Contact forces on a line: energy bounds for AAAAABB with masses 1 : 2

Particles on a continuous line, at zero total momentum, have H = Σpᵢ²/2mᵢ − Σgᵢⱼ δ(xᵢ − xⱼ), with ħ = 1, masses m_A = 1 and m_B = 2, and couplings g_AA = −1, g_AB = 4 and g_BB = 0. Like particles are bosons. Bound the bottom E of the spectrum of AAAAABB, and test its stability.

Bounds given as decimals are rounded outwards (lower ones down, upper ones up), and decimal values of ε down. Percentages come from the printed numbers.

Pairs. If the kinetic energy is shared out as Σaᵢⱼpᵢⱼ², with pᵢⱼ conjugate to xᵢ − xⱼ, each attractive pair contributes at least −g²/4a. With μ the reduced mass, the naive a = 1/(12μ) drops the pairs' overall motion, and Hall and Post's a = (mᵢ + mⱼ)/(2μΣm) does not. Their optimized version also mixes spectators' momenta into each pᵢⱼ (particles are numbered alphabetically). Percentages are gaps to the best upper bound, relative to its size.
The attractive pairs AB get a = 1/8 and E ≥ 10 × (−32) = −320 (480%), or a = 1/4 and E ≥ 10 × (−16) = −160 (190%). With p₁₆ = (p₁ − p₆)/2 − (145/568)(p₂ + p₃ + p₄ + p₅) − (23/142)p₇, the shares can be a = 0.43756, rounded down, and E ≥ −91.42 (66%).

Orderings. Cut space into the orderings of the particles, and split each contact's g into shares y and y′ for the two orderings that meet there. In one ordering, give the particles numbers u that step up by y from left to right. Completing the squares |∂ᵢΨ + 2mᵢuᵢΨ|², with Σmu shifted to 0, absorbs those shares and leaves the energy ε = −2[Σmu² − (Σmu)²/Σm], so E ≥ min ε. One choice is y = g/2. Another is Barta's, 2mᵢuᵢ = −∂ᵢ ln ψ for ψ = exp(−Σκᵢⱼ|xᵢ − xⱼ|) with κ = μg, and then ε is ψ's local energy. Mirror images are counted together.
Here κ = −1/2 (AA), 8/3 (AB) and 0 (BB).
ordering | ε for y = g/2 | 2mu from ψ | its ε
AAAAABB | −85/9 | −10/3, −13/3, −16/3, −19/3, −22/3, 40/3, 40/3 | −165
AAAABAB | −733/9 | −10/3, −13/3, −16/3, −19/3, 8, −2, 40/3 | −335/3
AAAABBA | −21 | −10/3, −13/3, −16/3, −19/3, 8, 8, 10/3 | −781/9
AAABAAB | −68 | −10/3, −13/3, −16/3, 8/3, −1, −2, 40/3 | −701/9
AAABABA | −1162/9 | −10/3, −13/3, −16/3, 8/3, −1, 8, 10/3 | −53
AAABBAA | −241/9 | −10/3, −13/3, −16/3, 8/3, 8/3, 13/3, 10/3 | −143/3
AABAAAB | −469/9 | −10/3, −13/3, −8/3, 0, −1, −2, 40/3 | −191/3
AABAABA | −898/9 | −10/3, −13/3, −8/3, 0, −1, 8, 10/3 | −349/9
AABABAA | −145 | −10/3, −13/3, −8/3, 0, 8/3, 13/3, 10/3 | −301/9
ABAAAAB | −304/9 | −10/3, −8, 1, 0, −1, −2, 40/3 | −69
ABAAABA | −68 | −10/3, −8, 1, 0, −1, 8, 10/3 | −397/9
BAAAAAB | −13 | −40/3, 2, 1, 0, −1, −2, 40/3 | −845/9
Halving is limited by AABABAA, where u = (0, −1/2, 3/2, 7/2, 11/2, 15/2, 7) and E ≥ −2[731/4 − (63/2)²/9] = −145 (163%). Barta's choice is limited by AAAAABB, and gives E ≥ −165 (199%).

Best shares. Maximizing min ε, with y + y′ ≥ g at each contact, is a convex problem, whose solution is rounded here. The last column compares its multipliers with the orderings' probabilities in the best one-term trial state, each rounded so that they add up to 1.
ordering | y | ε | probability
AAAAABB | −0.5, −0.5, −0.5, −0.5, 4.44, 0 | −57.60 | 0.046 / 0.019
AAAABAB | −0.5, −0.5, −0.5, 3.21, −0.44, 2.4 | −57.68 | 0.063 / 0.035
AAAABBA | −0.5, −0.5, −0.5, 3.82, 0, 1.6 | −57.68 | 0.121 / 0.100
AAABAAB | −0.5, −0.5, 2.18, 0.79, −0.5, 2.86 | −57.83 | 0.070 / 0.052
AAABABA | −0.5, −0.5, 2.6, 0.18, 1.62, 1.14 | −57.74 | 0.140 / 0.150
AAABBAA | −0.5, −0.5, 3.12, 0, 2.38, −0.5 | −57.71 | 0.177 / 0.206
AABAAAB | −0.5, 1.26, 1.82, −0.5, −0.5, 3.17 | −57.60 | 0.063 / 0.057
AABAABA | −0.5, 1.55, 1.4, −0.5, 2.1, 0.83 | −57.71 | 0.131 / 0.162
AABABAA | −0.5, 1.9, 0.88, 0.88, 1.9, −0.5 | −57.91 | 0.087 / 0.112
ABAAAAB | 0.43, 2.74, −0.5, −0.5, −0.5, 3.39 | −57.66 | 0.044 / 0.041
ABAAABA | 0.61, 2.45, −0.5, −0.5, 2.45, 0.61 | −57.64 | 0.048 / 0.059
BAAAAAB | 3.57, −0.5, −0.5, −0.5, −0.5, 3.57 | −57.84 | 0.010 / 0.007
So E ≥ −57.91, and with six decimals in y, E ≥ −57.72 (4.6%, 0.1 s).

Upper bounds. The state exp(−Σ c × gap between neighbours) is continuous if each rate c depends only on the two groups that the gap separates, and an ordering then has weight Π1/c, as does its mirror image.
Barta's ψ has c = 10/3 (A|AAAABB), 40/3 (B|AAAAAB), 23/3 (AA|AAABB), 34/3 (AB|AAAAB), 80/3 (BB|AAAAA), 13 (AAA|AABB), 31/3 (AAB|AAAB) and 58/3 (ABB|AAAA), and the weighted mean of its ε gives E ≤ −52.78. Rates (4.2, 12, 8.7, 12, 22, 13, 12, 18) give −54.71, and a sum of six such terms gives −55.18 (6.5 s).

Result. The same method bounds the fragments, whose energies are the break-up thresholds. For the whole cluster, −57.72 ≤ E ≤ −55.18. The thresholds obey E(AAAABB) ≥ −48.07, E(AAABB) + E(AA) ≥ −37.13, E(AABB) + E(AAA) ≥ −25.04 and E(AAAB) + E(AAB) ≥ −23.23, and the rest are no lower than the last, so AAAAABB is stable by at least 7.1.